Raising a lower bound a few operators at a time: 8 electrons in 7 orbitals of borinic acid with its B–O bond stretched to 2.75 Å

Borinic acid (BH₃O, SMILES BO), with its B–O bond stretched from 1.33 to 2.75 Å. Bond lengths in Å: B–H3 1.17. We keep 8 electrons in 7 atom-centred combinations of RHF/6-31G orbitals, and freeze the other 8. They are 1 = sp(O), 2 = sp(B→H3), 3 = s(H3), 4 = sp(B→O), 5 = p(O→B), 6 = pz(O), 7 = pz(B).

Let a_p and b_p remove an up and a down electron from orbital p, and E_pq = a_p†a_q + b_p†b_q. Then H = Σ h_pq E_pq + ½ Σ (pq|rs) (E_pq E_rs − δ_qr E_ps) is defined by these rounded integrals, with h_pq = h_qp and (pq|rs) = (qp|rs) = (rs|pq). Any others are set to zero. That can drop small repulsion integrals, apart from their mean field, which we add to h. With that and the rounding, this H is only a model of the active space. Energies are in millihartree.
h11 = −4396, h22 = −2118, h33 = −1916, h44 = −2253, h55 = −3925, h66 = −3892, h77 = −1988, h12 = −1, h13 = −12, h14 = −58, h15 = −203, h23 = −403, h24 = −161, h25 = 19, h34 = 19, h35 = −4, h45 = 2, h67 = 14
(11|11) = 869, (11|22) = 185, (11|33) = 155, (11|44) = 234, (11|55) = 696, (11|66) = 723, (11|77) = 184, (22|22) = 645, (22|33) = 465, (22|44) = 472, (22|55) = 200, (22|66) = 182, (22|77) = 489, (33|33) = 866, (33|44) = 320, (33|55) = 160, (33|66) = 150, (33|77) = 339, (44|44) = 513, (44|55) = 261, (44|66) = 232, (44|77) = 432, (55|55) = 765, (55|66) = 679, (55|77) = 201, (66|66) = 761, (66|77) = 183, (77|77) = 481
(14|14) = 2, (15|15) = 102, (16|16) = 118, (23|23) = 11, (24|24) = 54, (27|27) = 66, (34|34) = 7, (37|37) = 3, (45|45) = 6, (47|47) = 34, (56|56) = 43
(11|12) = −2, (11|13) = 5, (11|14) = 3, (11|15) = −17, (11|23) = −2, (11|24) = 19, (11|25) = −4, (11|34) = 5, (11|45) = −18, (11|67) = −5, (22|12) = −3, (22|14) = −8, (22|15) = 18, (22|23) = 15, (22|24) = 10, (22|34) = −6, (22|45) = −16, (22|67) = −4, (33|12) = −2, (33|14) = −4, (33|15) = 11, (33|23) = 8, (33|24) = −3, (33|25) = 2, (33|34) = −35, (33|35) = −5, (33|45) = −9, (33|67) = −2, (44|12) = −2, (44|14) = −8, (44|15) = 28, (44|23) = −5, (44|24) = 26, (44|25) = −3, (44|34) = 12, (44|45) = −4, (55|13) = 2, (55|14) = 4, (55|15) = 50, (55|23) = −3, (55|24) = 17, (55|25) = −5, (55|34) = 8, (55|45) = −10, (55|67) = −4, (66|13) = 3, (66|14) = 6, (66|15) = 13, (66|23) = −2, (66|24) = 16, (66|25) = −4, (66|34) = 6, (66|45) = −13, (66|67) = −5, (77|12) = −2, (77|14) = −8, (77|15) = 18, (77|24) = 4, (77|34) = 5, (77|45) = −9, (77|67) = −3
(14|15) = −7, (15|24) = 3, (15|45) = 6, (16|27) = 2, (16|46) = 5, (16|47) = 4, (16|56) = 21, (23|34) = −3, (24|25) = −6, (27|37) = 4, (27|47) = 17, (47|56) = 3

E₀ is the lowest energy of this finite-basis H for 8 electrons with total spin 0. ⟨H⟩ is linear in the moments γ_pq = ⟨E_pq⟩ and Γ(pq|rs) = ⟨E_pq E_rs⟩ − δ_qr γ_ps, the spin-free one- and two-electron reduced density matrices (RDMs). As H is real, we can take the state to be real, with γ_pq = γ_qp and Γ(pq|rs) = Γ(rs|pq) = Γ(qp|sr). Minimizing ⟨H⟩ over all values of the moments that meet a chosen set of necessary conditions is a semidefinite program, and gives a lower bound (the variational 2-RDM method, or bootstrap).

Our operators are the excitations E_pq, the triplet excitations M_pq = √6 b_p†a_q, the singlet pairs S_pq = b_q a_p + b_p a_q, the triplet pairs T_pq = √6 a_q a_p, the hole pairs S† and T†, and c_p = √2 a_p and c†. The square roots only clear fractions. Averaging a state over all directions of its spin leaves γ and Γ unchanged, so we always do so, for trial states too. Then γ and Γ determine the averages of our operators' products. Normal ordering gives
⟨E_pq†E_rs⟩ = δ_pr γ_qs + Γ(qp|rs)
⟨M_pq†M_rs⟩ = 3δ_pr γ_qs − Γ(qp|rs) − 2Γ(qs|rp)
⟨S_pq†S_rs⟩ = Γ(pr|qs) + Γ(ps|qr)
⟨T_pq†T_rs⟩ = Γ(pr|qs) − Γ(ps|qr)
For holes, add 2δ_pq w_rs + 2δ_rs w_pq − δ_ps w_rq − δ_rq w_ps to each Γ(pq|rs), where w = δ − γ.

The N-representability conditions that we impose are:
- Sum rules, two for the number of electrons and one for the total spin: Σ γ_pp = 8, Σ_r Γ(pq|rr) = 7γ_pq and Σ_r Γ(pr|rq) = −2γ_pq.
- Box bounds: 0 ≤ γ_pp ≤ 2, 0 ≤ Γ(pp|qq) ≤ 4, and any other γ is within ±1 and Γ within ±2.
- ⟨A†A⟩ ≥ 0 for each single operator A above.
- The square O†O has ⟨O†O⟩ ≥ 0 for every real combination O of the operators in a chosen basis, so that their moment matrix ⟨A†B⟩ is positive semidefinite. It has a block for each type of operator, and the constant 1 counts as type E. Complete blocks give the P (S, T), Q (S†, T†) and G (E, M) conditions.

This H is small enough to diagonalize, so we do that first. To make a trial state, we take the main kets of the exact lowest state, and optimize and round their amplitudes. This trial state, which we don't normalize, gives an upper bound. In its kets, pq creates the singlet pair a_p†b_q† + a_q†b_p†, and pp creates a_p†b_p†.
ψ = 50|11 23 45 66⟩ + 42|11 22 45 66⟩ + 40|11 33 45 66⟩ + 38|11 23 55 66⟩ + 36|11 22 55 66⟩ + 29|11 33 55 66⟩ + 9|11 23 44 66⟩ + 8|11 22 44 66⟩ + 8|11 23 55 67⟩ + 8|11 33 44 66⟩ + 7|11 22 55 67⟩ + 7|11 33 55 67⟩ − 6|11 22 35 66⟩ − 6|14 23 55 66⟩ − 5|14 33 55 66⟩ + 4|11 25 33 66⟩ − 4|14 22 55 66⟩ − 3|11 45 66 77⟩ − 3|11 55 66 77⟩ + 2|11 22 45 67⟩ + 2|11 23 45 67⟩ + 2|11 24 35 66⟩ + 2|11 33 45 67⟩ + 2|11 35 66 77⟩ − 2|11 44 55 66⟩ − 2|15 22 44 66⟩ − 2|15 23 44 66⟩ − |15 33 44 66⟩ − |23 44 55 66⟩
Its energy is U ≈ −16547.295. The orbitals hold 1.99, 1.04, 0.97, 0.77, 1.24, 1.98 and 0.03 electrons, each rounded separately. By the gap we mean U minus the lower bound, and by a gain or loss a rise or fall of the lower bound. We also solve with complete blocks beforehand, and use that bound and E₀ to judge our progress and decide when to stop.

We start from 99 operators, and add 14 by a quick search that, after each solve, takes the candidate with the highest estimated gain per operator. That gives this basis:
Complete blocks: c, c†
Block E: all but E26, E36, E37, E41, E42, E43, E45, E46, E54, E56, E57, E62, E63, E64, E71, E72, E73, E75 and E76
Block M: M11, M12, M13, M15, M21, M22, M23, M25, M31, M32, M33, M35, M42, M44, M45, M47, M51, M52, M53, M55, M66, M74, M77
Block S: S11, S12, S13, S15, S22, S23, S25, S33, S35, S44, S47, S55, S66, S77
Block S†: all but S16†, S17†, S26†, S27†, S36†, S37†, S45†, S46†, S56†, S57† and S67†
Block T: T12, T13, T15, T23, T25, T35, T47
Block T†: T12†, T13†, T15†, T23†, T25†, T35†, T47†
The bound is then −16640.5.

At each step we look for single operators or small groups that would rule out the current minimizer, and shortlist them, mainly by cheap estimates that use ψ. We try each candidate by solving again, and keep the one that raises the bound most per operator. Those that we show or work through are picked afterwards: the winner, and a sample that favours large gains and violations. Choices are made before rounding, and ties or very near ties are broken arbitrarily. Gains, losses and computed bounds follow from the rounded gaps, so a very small gain or loss shows as zero. Moments, matrix entries, weights and other diagnostics are each rounded from unrounded values, so they can disagree in the last digits, or show as zero when small. Numbers are computed in floating point unless they are called proved. Proved bounds are rounded outwards, and the windows between them come from the printed numbers. By the minimizer we mean the optimal moments, taken near their analytic centre if they aren't unique.

In tables, O combines the new operators, and perhaps some already in the basis, so that its square has a negative average at the minimizer.

Steps 1 to 12, showing only what we keep:
step | gap | add | O | ⟨O†O⟩ | in ψ | gain
1 | 93.2 | S45† | S55† + 0.7 S45† + 0.5 S44† | −0.58 | 0.037 | 12.7
2 | 80.5 | E76 | E77 − 0.6 E76 | −0.45 | 0.56 | 14.3
3 | 66.2 | E54 | E54 + 0.8 E77 − 0.6 E66 | −1.6 | 1.2 | 10.3
4 | 55.9 | E45 | E77 + 0.9 E44 − 0.5 E45 − 0.4 E55 | −0.40 | 0.33 | 17.4
5 | 38.5 | S24 | S77 + 0.8 S24 | −0.56 | 0.21 | 9.6
6 | 28.94 | M24 | M32 − 0.8 M33 + 0.7 M24 + 0.4 M66 − 0.3 M25 | −0.25 | 0.21 | 3.57
7 | 25.37 | M14 | M14 − 0.8 M66 − 0.5 M77 | −0.65 | 0.010 | 2.97
8 | 22.40 | T57 | T47 − 0.6 T57 | −0.45 | 0.010 | 2.42
9 | 19.98 | T27 | T47 − 0.5 T27 | −0.082 | 0.015 | 1.92
10 | 18.06 | M54 | M54 − 0.5 M66 | −0.11 | 0.10 | 1.69
11 | 16.37 | M34 | M34 + 0.8 M24 − 0.8 M55 − 0.7 M44 | −0.10 | 0.10 | 1.06
12 | 15.31 | M43 | M42 − M43 + M52 − 0.8 M53 + 0.3 M66 | −0.10 | 0.085 | 0.97

The dual solution is a certificate: it writes ⟨H⟩ as the bound plus nonnegative terms, such as weighted squares. A term's slack is its value in ψ, so the slacks add up to the gap and show where the bound, or ψ, falls short. In a tight certificate, an operator's square can therefore have a large weight only if the operator nearly annihilates ψ. A certificate's split into squares isn't unique, so squares that we quote in different places can come from different splits.

Step 13. The gap is 14.34. We try 30 candidates, and show 13.
Slack in each block or other part of the certificate, leaving out any that rounds to zero: single operators 0.6, E 7.5, M 2.7, S 1.2, S† 2.0, T 0.3.
Terms with most slack, taking at most one from each block: the square of E22 + 0.71 E33 + 0.48 E77 − 1.16 + … with weight 263 has 3.3; the square of S23† + 0.69 S33† + 0.51 S22† + 0.32 S11† + … with weight 63 has 1.2.
(a) The minimizer has Γ(24|67) = 0.23 (0.00 in ψ; coefficient 0 in ⟨H⟩) and Γ(34|67) = −0.14 (0.00 in ψ; coefficient 0 in ⟨H⟩). For A = M64, B = M72 and C = M73,
⟨A†A⟩ = 3γ44 − 2Γ(44|66) − Γ(46|64) = 0
⟨A†B⟩ = −2Γ(24|67) − Γ(27|64) = −0.46, ⟨B†B⟩ = 3γ22 − 2Γ(22|77) − Γ(27|72) = 2.93
⟨A†C⟩ = −2Γ(34|67) − Γ(37|64) = 0.28, ⟨B†C⟩ = 3γ23 − 2Γ(23|77) − Γ(27|73) = 2.71, ⟨C†C⟩ = 3γ33 − 2Γ(33|77) − Γ(37|73) = 2.66
So O = A + 0.7B − 0.7C has ⟨O†O⟩ = −1.0, against 0.05 in ψ.
Adding M64, M72 and M73 gains 0.00. The new minimizer satisfies this square mainly by moving Γ(27|64) from 0 to −0.46.
(b) The minimizer has Γ(45|67) = 0.522 (0.25 in ψ; coefficient 0 in ⟨H⟩), Γ(24|67) = 0.231 (0.00 in ψ; coefficient 0 in ⟨H⟩), γ22 = 1.03, γ44 = 0.67, γ77 = 0.137, Γ(24|42) = −0.36, Γ(24|54) = 0.024, Γ(45|54) = 0.60 and Γ(67|76) = 0.125. For O = E67 − 0.4 E54 − 0.3 E42,
⟨O†O⟩ = [γ77 + Γ(67|76)] + 0.16[γ44 + Γ(45|54)] + 0.09[γ22 + Γ(24|42)] − 0.8Γ(45|67) − 0.6Γ(24|67) + 0.24Γ(24|54) = 0.262 + 0.203 + 0.060 − 0.418 − 0.139 + 0.006 = −0.026, against 0.14 in ψ.
Adding E42 gains 0.52.
(c) The minimizer has γ44 = 0.67 (0.77 in ψ) and Γ(45|66) = 1.25 (1.41 in ψ; coefficient −26 in ⟨H⟩). For A = M64 and B = M65,
⟨A†A⟩ = 3γ44 − 2Γ(44|66) − Γ(46|64) = 0
⟨A†B⟩ = 3γ45 − 2Γ(45|66) − Γ(46|65) = 0.21, ⟨B†B⟩ = 3γ55 − 2Γ(55|66) − Γ(56|65) = 0.42
So O = A − 0.4B has ⟨O†O⟩ = −0.10, against 0.002 in ψ.
Adding M64 and M65 gains 1.81, though neither helps alone.
Gains from other candidates: E43 → 0.18; M57 → 0.65; M67 → 0.12; M76 → 0.00; S26 and S36 → 0.00; S26, S36 and S37 → 0.02; S34 → 0.15; S57 → 0.69; S67† → 0.42; T45† → 0.06.
We keep M64 and M65. Since M65 puts an electron into the nearly full pz(O), it nearly annihilates ψ, and its square averages to only 0.064 there. The new certificate has M65 in the square of M64 − 0.29 M65, with weight 36.

Step 14. The gap is 12.53. We try 32 candidates, and show 9.
(a) The minimizer has γ55 = 1.36 (1.24 in ψ) and Γ(45|66) = 1.27 (1.41 in ψ; coefficient −26 in ⟨H⟩). For A = T56†, B = T46† and C = T47†,
⟨A†A⟩ = 6 − 3γ55 − 3γ66 + Γ(55|66) − Γ(56|65) = 0
⟨A†B⟩ = −3γ45 + Γ(45|66) − Γ(46|65) = −0.13, ⟨B†B⟩ = 6 − 3γ44 − 3γ66 + Γ(44|66) − Γ(46|64) = 0.36
⟨A†C⟩ = Γ(45|76) − Γ(46|75) = −0.09, ⟨B†C⟩ = −3γ67 + Γ(44|67) − Γ(46|74) = −0.98, ⟨C†C⟩ = 6 − 3γ44 − 3γ77 + Γ(44|77) − Γ(47|74) = 3.61
So O = A + 0.7B + 0.2C has ⟨O†O⟩ = −0.17, against 0.083 in ψ.
Adding T46† and T56† gains 1.93, though neither helps alone.
(b) The minimizer has Γ(23|67) = 0.37 (0.16 in ψ; coefficient 0 in ⟨H⟩) and Γ(23|76) = 0.33 (0.15 in ψ; coefficient 0 in ⟨H⟩). For A = M67, B = M23 and C = M32,
⟨A†A⟩ = 3γ77 − 2Γ(66|77) − Γ(67|76) = 0.01
⟨A†B⟩ = −Γ(23|76) − 2Γ(26|73) = −0.33, ⟨B†B⟩ = 3γ33 − 2Γ(22|33) − Γ(23|32) = 1.11
⟨A†C⟩ = −Γ(23|67) − 2Γ(27|63) = −0.37, ⟨B†C⟩ = −3Γ(23|23) = −1.18, ⟨C†C⟩ = 3γ22 − 2Γ(22|33) − Γ(23|32) = 1.32
So O = A + 0.7B + 0.7C has ⟨O†O⟩ = −0.94, against 0.016 in ψ.
Adding M67 gains 0.21.
Gains from other candidates: E42 → 0.54; M72 and M73 → 0.00; M76 → 0.00; S27 → 0.28; T34 → 0.55; T16†, T46† and T56† → 2.34; T45† → 0.13.
We keep T46† and T56†. Since T46† puts an electron into the nearly full pz(O), it nearly annihilates ψ, and its square averages to only 0.064 there. The new certificate has T46† in the square of T56† + 0.17 T46†, with weight 93.

Step 15. The gap is 10.60. We try 29 candidates, and show 13.
Terms with most slack: the square of E67 + 0.44 E22 + 0.39 E44 − 0.61 + … with weight 17 has 1.6; the square of S23† + 0.61 S22† + 0.61 S33† + 0.24 S11† + … with weight 73 has 1.2.
(a) The minimizer has Γ(23|32) = 0.584 (0.575 in ψ; coefficient 11 in ⟨H⟩), Γ(24|33) = 0.086 (0.053 in ψ; coefficient −6 in ⟨H⟩), Γ(22|33) = 0.593, Γ(23|34) = −0.052, Γ(33|44) = 0.71 and Γ(34|43) = −0.30. For O = T23 + 0.1 T34,
⟨O†O⟩ = [Γ(22|33) − Γ(23|32)] + 0.01[Γ(33|44) − Γ(34|43)] + 0.2[Γ(23|34) − Γ(24|33)] = 0.0090 + 0.0101 − 0.0276 = −0.0085, against 0.0021 in ψ.
Adding T34 gains 0.65.
(b) The minimizer has Γ(23|67) = 0.35 (0.16 in ψ; coefficient 0 in ⟨H⟩) and Γ(27|63) = 0 (−0.08 in ψ; coefficient 0 in ⟨H⟩). For A = M67, B = M23 and C = M32,
⟨A†A⟩ = 3γ77 − 2Γ(66|77) − Γ(67|76) = 0.01
⟨A†B⟩ = −Γ(23|76) − 2Γ(26|73) = −0.31, ⟨B†B⟩ = 3γ33 − 2Γ(22|33) − Γ(23|32) = 1.12
⟨A†C⟩ = −Γ(23|67) − 2Γ(27|63) = −0.35, ⟨B†C⟩ = −3Γ(23|23) = −1.19, ⟨C†C⟩ = 3γ22 − 2Γ(22|33) − Γ(23|32) = 1.32
So O = A + 0.7B + 0.7C has ⟨O†O⟩ = −0.88, against 0.016 in ψ.
Adding M67 gains 0.57.
(c) The minimizer has Γ(45|66) = 1.31 (1.41 in ψ; coefficient −26 in ⟨H⟩) and Γ(46|75) = −0.22 (−0.02 in ψ; coefficient 0 in ⟨H⟩). For A = S56†, B = S46† and C = S47†,
⟨A†A⟩ = 2 − γ55 − γ66 + Γ(55|66) + Γ(56|65) = 0
⟨A†B⟩ = −γ45 + Γ(45|66) + Γ(46|65) = −0.04, ⟨B†B⟩ = 2 − γ44 − γ66 + Γ(44|66) + Γ(46|64) = 0.12
⟨A†C⟩ = Γ(45|76) + Γ(46|75) = −0.30, ⟨B†C⟩ = −γ67 + Γ(44|67) + Γ(46|74) = −0.28, ⟨C†C⟩ = 2 − γ44 − γ77 + Γ(44|77) + Γ(47|74) = 1.18
So O = A + 0.6B + 0.3C has ⟨O†O⟩ = −0.18, against 0.081 in ψ.
Adding S46† and S56† gains 1.24, and separately they gain 0.00 and 0.54.
Gains from other candidates: E42 → 0.32; M17 → 0.06; M72 and M73 → 0.00; M75 → 0.45; M76 → 0.64; S56 → 0.46; S56† → 0.54; T17 → 0.05; T24 → 0.59; T45† → 0.11.
We keep T34, which takes a triplet pair from s(H3) and sp(B→O). To see why T23 and T34 go together, note that T23|11 22 35 66⟩ = T34|11 23 45 66⟩. These kets have amplitudes −6 and 50 in ψ, so they cancel in T23 + 0.12 T34. Its square averages to 0.0021 in ψ, against 0.015 for T23 alone. The new certificate has T34 in the square of T23 + 0.13 T34 + …, with weight 94.

Step 16. The gap is 9.95. We try 29 candidates, and show 12.
(a) The minimizer has γ44 = 0.70 (0.77 in ψ) and Γ(46|75) = −0.23 (−0.02 in ψ; coefficient 0 in ⟨H⟩). For A = M54, B = M77, C = M55 and D = M76,
⟨A†A⟩ = 3γ44 − 2Γ(44|55) − Γ(45|54) = 0.08
⟨A†B⟩ = −Γ(45|77) − 2Γ(47|75) = −0.03, ⟨B†B⟩ = 3γ77 − 3Γ(77|77) = 0.29
⟨A†C⟩ = 3γ45 − 3Γ(45|55) = 0.37, ⟨B†C⟩ = −Γ(55|77) − 2Γ(57|75) = −0.01, ⟨C†C⟩ = 3γ55 − 3Γ(55|55) = 1.96
⟨A†D⟩ = −Γ(45|76) − 2Γ(46|75) = 0.52, ⟨B†D⟩ = 3γ67 − 3Γ(67|77) = 0.91, ⟨C†D⟩ = −Γ(55|67) − 2Γ(56|75) = −0.15, ⟨D†D⟩ = 3γ66 − 2Γ(66|77) − Γ(67|76) = 5.33
So O = A + 0.5B − 0.2C − 0.2D has ⟨O†O⟩ = −0.13, against 0.16 in ψ.
Adding M76 gains 0.67.
(b) The minimizer has Γ(23|67) = 0.34 (0.16 in ψ; coefficient 0 in ⟨H⟩) and Γ(27|63) = 0 (−0.08 in ψ; coefficient 0 in ⟨H⟩). For A = M67, B = M23 and C = M32,
⟨A†A⟩ = 3γ77 − 2Γ(66|77) − Γ(67|76) = 0.02
⟨A†B⟩ = −Γ(23|76) − 2Γ(26|73) = −0.31, ⟨B†B⟩ = 3γ33 − 2Γ(22|33) − Γ(23|32) = 1.12
⟨A†C⟩ = −Γ(23|67) − 2Γ(27|63) = −0.34, ⟨B†C⟩ = −3Γ(23|23) = −1.20, ⟨C†C⟩ = 3γ22 − 2Γ(22|33) − Γ(23|32) = 1.32
So O = A + 0.7B + 0.7C has ⟨O†O⟩ = −0.87, against 0.016 in ψ.
Adding M67 gains 0.54.
Gains from other candidates: E41 → 0.34; E42 → 0.27; M17 → 0.09; M57 → 0.15; M72 and M73 → 0.00; M72, M73 and M75 → 0.45; S56 → 0.47; S46† and S56† → 1.23; S56† → 0.56; T45† → 0.08.
We keep M76, which moves an electron from pz(O) to pz(B) and flips its spin. The new certificate has M76 in the square of M54 − 0.44 M22 − 0.44 M33 − 0.05 M76 + …, with weight 21, and its cross terms with M76 supply −1.0 of the coefficient −4 of Γ(33|67) in ⟨H⟩.

Step 17. The gap is 9.28. We try 29 candidates, and show 9.
(a) The minimizer has Γ(47|74) = −0.010 (−0.002 in ψ; coefficient 34 in ⟨H⟩) and Γ(44|67) = 0.087 (0.064 in ψ; coefficient 0 in ⟨H⟩). For A = S47 and B = S46,
⟨A†A⟩ = Γ(44|77) + Γ(47|74) = 0
⟨A†B⟩ = Γ(44|67) + Γ(46|74) = 0.066, ⟨B†B⟩ = Γ(44|66) + Γ(46|64) = 0.71
So O = A − 0.1B has ⟨O†O⟩ = −0.0061, against 0.0035 in ψ.
Adding S46 gains 0.07.
(b) The minimizer has Γ(36|73) = 0.44 (−0.08 in ψ; coefficient 0 in ⟨H⟩), γ33 = 0.96, γ77 = 0.10, Γ(33|33) = 0.37, Γ(33|67) = 0.28, Γ(66|77) = 0.09 and Γ(67|76) = 0.08. For O = M67 + 0.5 M33,
⟨O†O⟩ = [3γ77 − 2Γ(66|77) − Γ(67|76)] + 0.25[3γ33 − 3Γ(33|33)] − [Γ(33|67) + 2Γ(36|73)] = 0.04 + 0.44 − 1.16 = −0.68, against 0.44 in ψ.
Adding M67 gains 0.26.
(c) The minimizer has Γ(45|67) = 0.48 (0.25 in ψ; coefficient 0 in ⟨H⟩). For A = E67, B = E54, C = E51 and D = E41,
⟨A†A⟩ = γ77 + Γ(67|76) = 0.1784
⟨A†B⟩ = Γ(45|67) = 0.4789, ⟨B†B⟩ = γ44 + Γ(45|54) = 1.353
⟨A†C⟩ = Γ(15|67) = 0.0065, ⟨B†C⟩ = γ14 + Γ(15|54) = −0.024, ⟨C†C⟩ = γ11 + Γ(15|51) = 0.699
⟨A†D⟩ = Γ(14|67) = 0.0785, ⟨B†D⟩ = Γ(14|54) = 0.024, ⟨C†D⟩ = Γ(14|51) = −0.682, ⟨D†D⟩ = γ11 + Γ(14|41) = 1.30
So O = A − 0.35B − 0.15C − 0.13D has ⟨O†O⟩ = −0.0027, against 0.060 in ψ.
Adding E41 gains 0.35.
Gains from other candidates: E26 → 0.02; E36 → 0.05; E42 → 0.18; S45 → 0.17; T26 and T36 → 0.05; T16† → 0.41.
We keep T16†, which puts a triplet pair into sp(O) and pz(O).

Step 18. The gap is 8.87. We try 29 candidates, and show 11.
(a) The minimizer has Γ(16|74) = −0.034 (0.01 in ψ; coefficient 8 in ⟨H⟩), Γ(47|65) = −0.24 (−0.13 in ψ; coefficient 6 in ⟨H⟩), γ66 = 1.917 (1.98 in ψ), γ77 = 0.09, Γ(16|61) = −1.90, Γ(16|65) = −0.08, Γ(47|74) = −0.01 and Γ(56|65) = −1.21. For O = E16 + E47 + 0.4 E56,
⟨O†O⟩ = [γ66 + Γ(16|61)] + [γ77 + Γ(47|74)] + 0.16[γ66 + Γ(56|65)] + 2Γ(16|74) + 0.8Γ(16|65) + 0.8Γ(47|65) = 0.017 + 0.080 + 0.113 − 0.068 − 0.064 − 0.192 = −0.114, against 0.017 in ψ.
Adding E56 gains 0.29.
(b) The minimizer has Γ(36|73) = 0.46 (−0.08 in ψ; coefficient 0 in ⟨H⟩) and Γ(27|63) = −0.55 (−0.08 in ψ; coefficient 0 in ⟨H⟩). For A = M67, B = M32 and C = M33,
⟨A†A⟩ = 3γ77 − 2Γ(66|77) − Γ(67|76) = 0.02
⟨A†B⟩ = −Γ(23|67) − 2Γ(27|63) = 0.81, ⟨B†B⟩ = 3γ22 − 2Γ(22|33) − Γ(23|32) = 1.33
⟨A†C⟩ = −Γ(33|67) − 2Γ(36|73) = −1.19, ⟨B†C⟩ = 3γ23 − 3Γ(23|33) = 1.51, ⟨C†C⟩ = 3γ33 − 3Γ(33|33) = 1.79
So O = A − 0.7B + 0.7C has ⟨O†O⟩ = −2.7, against 0.03 in ψ.
Adding M67 gains 0.30.
Gains from other candidates: E26 → 0.03; E26 and E36 → 0.10; E42 → 0.20; E57 → 0.05; M63, M72 and M73 → 0.07; S45 → 0.16; T26 → 0.02; T26 and T36 → 0.04; T17† → 0.05.
We keep M67, which moves an electron from pz(B) to pz(O) and flips its spin.

Step 19. The gap is 8.57. We try 29 candidates, and show 9.
Slack by part: single operators 0.2, E 3.1, M 1.9, S 1.0, S† 1.8, T 0.4, T† 0.2.
(a) The minimizer has γ55 = 1.29 (1.24 in ψ) and Γ(45|66) = 1.35 (1.41 in ψ; coefficient −26 in ⟨H⟩). For A = S56† and B = S46†,
⟨A†A⟩ = 2 − γ55 − γ66 + Γ(55|66) + Γ(56|65) = 0
⟨A†B⟩ = −γ45 + Γ(45|66) + Γ(46|65) = −0.025, ⟨B†B⟩ = 2 − γ44 − γ66 + Γ(44|66) + Γ(46|64) = 0.08
So O = A + 0.3B has ⟨O†O⟩ = −0.0078, against 0.00016 in ψ.
Adding S46† and S56† gains 0.44, and separately they gain 0.00 and 0.01.
(b) The minimizer has Γ(47|65) = −0.22 (−0.13 in ψ; coefficient 6 in ⟨H⟩) and Γ(47|56) = −0.024 (0.000 in ψ; coefficient 6 in ⟨H⟩). For A = E47, B = E65, C = E56 and D = E74,
⟨A†A⟩ = γ77 + Γ(47|74) = 0.070
⟨A†B⟩ = Γ(47|56) = −0.024, ⟨B†B⟩ = γ55 + Γ(56|65) = 0.077
⟨A†C⟩ = Γ(47|65) = −0.219, ⟨B†C⟩ = Γ(56|56) = −0.003, ⟨C†C⟩ = γ66 + Γ(56|65) = 0.71
⟨A†D⟩ = Γ(47|47) = −0.003, ⟨B†D⟩ = Γ(47|65) = −0.219, ⟨C†D⟩ = Γ(47|56) = −0.02, ⟨D†D⟩ = γ44 + Γ(47|74) = 0.72
So O = A + 0.9B + 0.3C + 0.3D has ⟨O†O⟩ = −0.039, against 0.034 in ψ.
Adding E56 gains 0.33.
(c) The minimizer has γ55 = 1.29 (1.24 in ψ) and γ67 = 0.27 (0.16 in ψ; coefficient 28 in ⟨H⟩). For A = T56† and B = T57†,
⟨A†A⟩ = 6 − 3γ55 − 3γ66 + Γ(55|66) − Γ(56|65) = 0.0067
⟨A†B⟩ = −3γ67 + Γ(55|67) − Γ(56|75) = −0.146, ⟨B†B⟩ = 6 − 3γ55 − 3γ77 + Γ(55|77) − Γ(57|75) = 2.12
So O = A + 0.07B has ⟨O†O⟩ = −0.0034, against 0.0020 in ψ.
Adding T57† gains 0.10.
Gains from other candidates: E36 → 0.06; E41 → 0.23; E46 → 0.09; E72 → 0.10; S45 → 0.17; T26 and T36 → 0.05.
We keep E56, which moves an electron from pz(O) to p(O→B). Note that E47|11 23 55 67⟩ = −E56|11 23 45 66⟩. These kets have amplitudes 8 and 50 in ψ, so they cancel in E47 + 0.16 E56. Its square averages to 0.0027 in ψ, against 0.024 for E47 alone. The new certificate has E56 in the square of E47 + 0.57 E16 + 0.57 E27 + 0.3 E56 + 0.15 E74 + …, with weight 11, and its cross terms with E56 supply 1.0 of the coefficient 6 of Γ(47|56) in ⟨H⟩.

Step 20. The gap is 8.24. We try 48 candidates, and show 11.
(a) The minimizer has Γ(34|67) = −0.23 (0.00 in ψ; coefficient 0 in ⟨H⟩) and γ67 = 0.26 (0.16 in ψ; coefficient 28 in ⟨H⟩). For A = T36†, B = T57†, C = T47† and D = T37†,
⟨A†A⟩ = 6 − 3γ33 − 3γ66 + Γ(33|66) − Γ(36|63) = 0.136
⟨A†B⟩ = Γ(35|67) − Γ(37|65) = −0.148, ⟨B†B⟩ = 6 − 3γ55 − 3γ77 + Γ(55|77) − Γ(57|75) = 2.14
⟨A†C⟩ = Γ(34|67) − Γ(37|64) = −0.291, ⟨B†C⟩ = −3γ45 + Γ(45|77) − Γ(47|75) = −2.07, ⟨C†C⟩ = 6 − 3γ44 − 3γ77 + Γ(44|77) − Γ(47|74) = 3.60
⟨A†D⟩ = −3γ67 + Γ(33|67) − Γ(36|73) = −0.46, ⟨B†D⟩ = −3γ35 + Γ(35|77) − Γ(37|75) = 0.13, ⟨C†D⟩ = −3γ34 + Γ(34|77) − Γ(37|74) = 0.10, ⟨D†D⟩ = 6 − 3γ33 − 3γ77 + Γ(33|77) − Γ(37|73) = 2.96
So O = A + 0.3B + 0.24C + 0.1D has ⟨O†O⟩ = −0.040, against 0.12 in ψ.
Adding T36†, T37† and T57† gains 0.11, and separately they gain 0.01, 0.00 and 0.09.
(b) The minimizer has Γ(24|67) = 0.24 (0.00 in ψ; coefficient 0 in ⟨H⟩) and Γ(34|67) = −0.23 (0.00 in ψ; coefficient 0 in ⟨H⟩). For A = T47, B = T26 and C = T36,
⟨A†A⟩ = Γ(44|77) − Γ(47|74) = 0.01
⟨A†B⟩ = Γ(24|67) − Γ(27|64) = 0.42, ⟨B†B⟩ = Γ(22|66) − Γ(26|62) = 2.97
⟨A†C⟩ = Γ(34|67) − Γ(37|64) = −0.29, ⟨B†C⟩ = Γ(23|66) − Γ(26|63) = 2.81, ⟨C†C⟩ = Γ(33|66) − Γ(36|63) = 2.82
So O = A − 0.7B + 0.7C has ⟨O†O⟩ = −0.90, against 0.055 in ψ.
Adding T26 and T36 gains 0.06, and separately they gain 0.06 and 0.02.
Gains from other candidates: E37, E64 and E72 → 0.51; E42 → 0.21; E42 and E43 → 0.38; M17 → 0.07; M72 and M73 → 0.06; S36 and S37 → 0.07; S45 → 0.17; T26† and T37† → 0.01; T26† and T57† → 0.11.
We keep E42, which moves an electron from sp(B→H3) to sp(B→O).

Step 21. The gap is 8.03. We try 38 candidates, and show 10.
The off-diagonal moments that lower the minimizer's energy most, relative to ψ, are γ24 = 0.063 (0.039 in ψ; coefficient −322 in ⟨H⟩), Γ(15|51) = −1.26 (−1.23 in ψ; coefficient 102 in ⟨H⟩) and Γ(27|72) = −0.06 (−0.01 in ψ; coefficient 66 in ⟨H⟩).
add | O | ⟨O†O⟩ | in ψ | gain
E43 | E67 − 0.7 E43 + 0.6 E42 − 0.3 E54 | −0.086 | 0.049 | 0.17
E72 | E27 − E65 + 0.4 E47 − 0.2 E74 + 0.14 E72 | −0.010 | 0.029 | 0.09
M57 | M57 + 0.6 M65 + 0.3 M74 | −0.10 | 0.10 | 0.09
S34 | S24 + S77 − 0.7 S34 | −0.044 | 0.027 | 0.02
S45 | S77 − 0.5 S45 + 0.5 S55 | −0.094 | 0.052 | 0.17
S36†, S46†, S56† | S56† + 0.4 S36† + 0.3 S46† | −0.017 | 0.0020 | 0.50
S46†, S56† | S56† + 0.3 S46† | −0.0074 | 0.00016 | 0.44
T26, T36, T46 | T47 + 0.5 T26 − 0.5 T36 − 0.1 T46 | −0.093 | 0.029 | 0.14
T36, T46 | T47 − 0.1 T36 − 0.1 T46 | −0.015 | 0.038 | 0.14
T46 | T47 + 0.6 T57 − 0.2 T46 | −0.011 | 0.016 | 0.11
We keep S46† and S56†. The new certificate has S46† in the square of S56† + 0.16 S46† + …, with weight 139.

Step 22. The gap is 7.59. We try 31 candidates, and show 7.
Terms with most slack: the square of S23† + 0.61 S22† + 0.6 S33† + 0.25 S11† + … with weight 88 has 1.1; the square of E22 + 0.72 E33 − 0.5 E24 − 1.6 + … with weight 83 has 0.8.
add | O | ⟨O†O⟩ | in ψ | gain
E72 | E27 − 0.9 E65 + 0.4 E47 − 0.2 E74 + 0.1 E72 | −0.010 | 0.024 | 0.09
S45 | S77 − 0.5 S45 + 0.5 S55 | −0.081 | 0.052 | 0.18
S16† | S16† + 0.2 S46† | −0.0026 | 0.00086 | 0.28
S36† | S56† + 0.5 S36† | −0.0080 | 0.0043 | 0.06
T26†, T36†, T57† | T56† − 0.8 T26† − 0.7 T36† + 0.1 T47† + 0.1 T57† | −0.045 | 0.017 | 0.18
T36† | T56† + 0.3 T46† − 0.2 T36† + 0.03 T47† | −0.0025 | 0.0029 | 0.06
T57† | T56† − 0.4 T46† + 0.18 T57† | −0.0084 | 0.012 | 0.11
We keep S16†, which puts a singlet pair into sp(O) and pz(O).

Step 23. The gap is 7.31. We try 29 candidates, and show 7.
add | O | ⟨O†O⟩ | in ψ | gain
E43 | E67 − 0.8 E43 + 0.7 E42 − 0.2 E55 | −0.16 | 0.024 | 0.26
E72 | E27 − 0.9 E65 + 0.4 E47 − 0.2 E74 + 0.1 E72 | −0.011 | 0.024 | 0.11
S27 | S47 + 0.7 S27 | −0.010 | 0.0078 | 0.05
S45 | S77 − 0.4 S45 + 0.4 S55 | −0.052 | 0.036 | 0.20
S26†, S36†, S57† | S36† + 0.9 S56† + 0.6 S26† − 0.1 S57† | −0.032 | 0.017 | 0.16
T46 | T47 + 0.3 T57 − 0.2 T27 − 0.14 T46 | −0.0094 | 0.012 | 0.08
T17† | T56† − 0.4 T17† | −0.0032 | 0.00077 | 0.04
We keep E43, which moves an electron from s(H3) to sp(B→O). The operator E43 − E42 takes an electron from the antibonding combination of s(H3) and sp(B→H3), φ3 − φ2 (where φ_p is orbital p), which holds only 0.02 electrons. So its square averages to only 0.030 in ψ, against 0.62 for E43 alone. The new certificate has E43 in the square of E33 − 0.37 E32 + 0.23 E42 − 0.22 E43 − 1.08 + …, with weight 83, and its cross terms with E43 supply −36 of the coefficient −70 of Γ(33|34) in ⟨H⟩.

Step 24. The gap is 7.05. We try 29 candidates.
As a check, we then solve for each operator not yet in block E, with these gains: E26 → 0.01; E36 → 0.02; E37 → 0.10; E41 → 0.03; E46 → 0.02; E57 → 0.04; E62 → 0.00; E63 → 0.02; E64 → 0.00; E71 → 0.02; E72 → 0.10; E73 → 0.02; E75 → 0.00.
And for each not yet in block M: M16 → 0.00; M17 → 0.00; M26 → 0.00; M27 → 0.00; M36 → 0.00; M37 → 0.00; M41 → 0.01; M46 → 0.00; M56 → 0.00; M57 → 0.00; M61 → 0.01; M62 → 0.00; M63 → 0.00; M71 → 0.00; M72 → 0.00; M73 → 0.00; M75 → 0.00.
And for each not yet in block S: S14 → 0.01; S16 → 0.00; S17 → 0.00; S26 → 0.01; S27 → 0.06; S34 → 0.17; S36 → 0.01; S37 → 0.00; S45 → 0.21; S46 → 0.02; S56 → 0.00; S57 → 0.00; S67 → 0.00.
The best of these is also the best of our candidates. We keep S45, which takes a singlet pair from sp(B→O) and p(O→B). Note that S44|11 23 44 66⟩ = S45|11 23 45 66⟩. These kets have amplitudes 9 and 50 in ψ, so they cancel in S44 − 0.18 S45. Its square averages to 0.0088 in ψ, against 0.057 for S44 alone. The new certificate has S45 in the square of S23 − 0.96 S22 − 0.87 S44 + 0.21 S45 + …, with weight 8.9, and its cross terms with S45 supply −6.4 of the coefficient −8 of Γ(44|45) in ⟨H⟩.

Step 25. The gap is 6.84. We try 33 candidates, and show 9.
add | O | ⟨O†O⟩ | in ψ | gain
E37, E72 | E27 + 0.7 E37 − 0.2 E56 + 0.1 E72 | −0.026 | 0.035 | 0.36
E72 | E27 − 0.9 E65 + 0.4 E47 − 0.2 E74 + 0.1 E72 | −0.013 | 0.024 | 0.11
M17 | M17 − 0.9 M64 | −0.043 | 0.0034 | 0.00
M56, M72, M73 | M47 + 0.6 M73 − 0.55 M72 + 0.2 M56 | −0.055 | 0.053 | 0.01
S34 | S77 + 0.9 S24 − 0.7 S34 | −0.12 | 0.014 | 0.17
T46 | T47 + 0.4 T57 − 0.3 T27 − 0.15 T46 | −0.013 | 0.013 | 0.10
T36† | T56† + 0.2 T46† − 0.1 T36† | −0.0013 | 0.00079 | 0.04
T45†, T67† | T67† − 0.7 T45† + 0.1 T35† | −0.0052 | 0.0026 | 0.04
T57† | T56† − 0.3 T46† + 0.14 T57† | −0.0054 | 0.0055 | 0.06
We keep E37 and E72. The new certificate has E72 in the square of E27 + 0.46 E47 + 0.42 E37 + 0.09 E72 + …, with weight 34, and its cross terms with E72 supply 2.6 of the coefficient 8 of Γ(27|37) in ⟨H⟩.

Step 26. The gap is 6.48. We try 30 candidates, and show 6.
add | O | ⟨O†O⟩ | in ψ | gain
E73 | E47 + 0.7 E72 − 0.7 E73 + 0.2 E56 | −0.059 | 0.023 | 0.10
M72, M73 | M47 + M73 − 0.9 M72 | −0.063 | 0.20 | 0.01
S34 | S77 + 0.9 S24 − 0.7 S34 | −0.18 | 0.014 | 0.27
T45 | T23 + 0.2 T45 + 0.1 T34 | −0.0023 | 0.0031 | 0.07
T46 | T47 + 0.5 T57 − 0.2 T46 | −0.0089 | 0.020 | 0.06
T57† | T56† − 0.4 T46† + 0.16 T57† | −0.0089 | 0.0063 | 0.06
We keep S34, which takes a singlet pair from s(H3) and sp(B→O). The operator S34 − S24 takes an electron from the antibonding combination of s(H3) and sp(B→H3), φ3 − φ2, which holds only 0.02 electrons. So its square averages to only 0.013 in ψ, against 0.40 for S34 alone. The new certificate has S34 in the square of S33 − 0.96 S22 + 0.7 S34 − 0.64 S24 + …, with weight 9.2, and its cross terms with S34 supply −8.2 of the coefficient −10 of Γ(23|44) in ⟨H⟩.

With 30 operators added, the bound is −16553.51 and the gap is 6.21. We stop here, because little is left to gain in this way.

Gains from completing one block: E → 0.36; M → 0.28; S → 0.25; S† → 0.13; T → 0.16; T† → 0.24.
Completing every block, which gives all of P, Q and G, would leave a gap of 5.09. Adding the T1 and T2 conditions as well, ⟨O†O + OO†⟩ ≥ 0 for every cubic O, would leave 2.055.

To see which of the first 18 choices still matter, we take each out of the final basis in turn:
operators | gain when added | loss if removed now
S45† | 12.7 | 0.39
E76 | 14.3 | 1.04
E54 | 10.3 | 31.1
E45 | 17.4 | 1.39
S24 | 9.6 | 1.28
M24 | 3.57 | 0.19
M14 | 2.97 | 0.33
T57 | 2.42 | 0.00
T27 | 1.92 | 0.00
M54 | 1.69 | 0.41
M34 | 1.06 | 0.20
M43 | 0.97 | 0.13
M64, M65 | 1.81 | 0.00
T46†, T56† | 1.93 | 2.26
T34 | 0.65 | 0.53
M76 | 0.67 | 0.09
T16† | 0.41 | 0.15
M67 | 0.30 | 0.18

A cheaper search takes the candidate with the highest score per operator at each step, without trying the others. Let −v be the lowest eigenvalue that the candidate's block would have at the minimizer, and s the average in ψ of that eigenvector's square. To offset the factors √6, we divide the violations in blocks M, T and T† by 3 before comparing them. From the same start, each score picks up to 14 operators, and stops sooner if it finds no candidate that fits. These are its picks, and the gap after each:
By the violation v: E54 → 86.2; E45 → 48.8; S24 → 39.2; S45† → 33.6; E76 → 28.94; E64 → 26.70; M67 → 26.24; E42 and E43 → 21.97; E57 → 21.34; E62 → 19.93; S67 → 19.79; S67† → 19.58; S45 → 18.74.
By the relative violation v/(v + s): M67 → 90.5; M54 → 79.1; T45† → 77.9; E37 → 77.8; S37 → 77.3; S27 → 76.8; T67 → 76.8; E63 → 76.8; E62 → 76.8; E57 → 74.8; E64 → 70.4; T67† → 69.3; T14† → 67.7; S57 → 67.2.
By their product v²/(v + s): E54 → 86.2; S45† → 69.8; S67 → 64.9; E57 → 59.3; M67 → 58.9; S24 → 52.6; S57 → 49.2; S67† → 47.9; M54 → 44.4; E64 → 42.5; E62 → 39.1; S45 → 35.7; S34 → 32.9; E37 → 31.6.
The search above left 12.53 after 14 operators.

The sum-of-squares certificate for the conditions that we chose, rounded to rational numbers and verified in exact arithmetic, proves E₀ ≥ −16553.51. These are some of its main squares:
weight | operator | slack
236 | E33 + 0.32 E23 − 0.31 E32 − 1.03 + … | 0.6
174 | E22 + 0.45 E77 + 0.42 E32 − 0.68 + … | 0.5
91 | S23† + 0.62 S33† + 0.59 S22† + 0.19 S24† + … | 0.8
42 | M22 + 0.87 M32 − 0.39 M23 − 0.16 M77 + … | 0.4
40 | S33 − 0.62 S23 − 0.22 S22 + 0.16 S34 + … | 0.1
29 | M23 + 0.47 M33 + 0.4 M32 + 0.25 M24 + … | 0.4

With the trial state, we have proved −16553.51 ≤ E₀ ≤ −16547.29, a window of 6.22. Our earlier diagonalization gave E₀ ≈ −16549.32, so the lower bound is off by 4.19 and the upper by 2.03.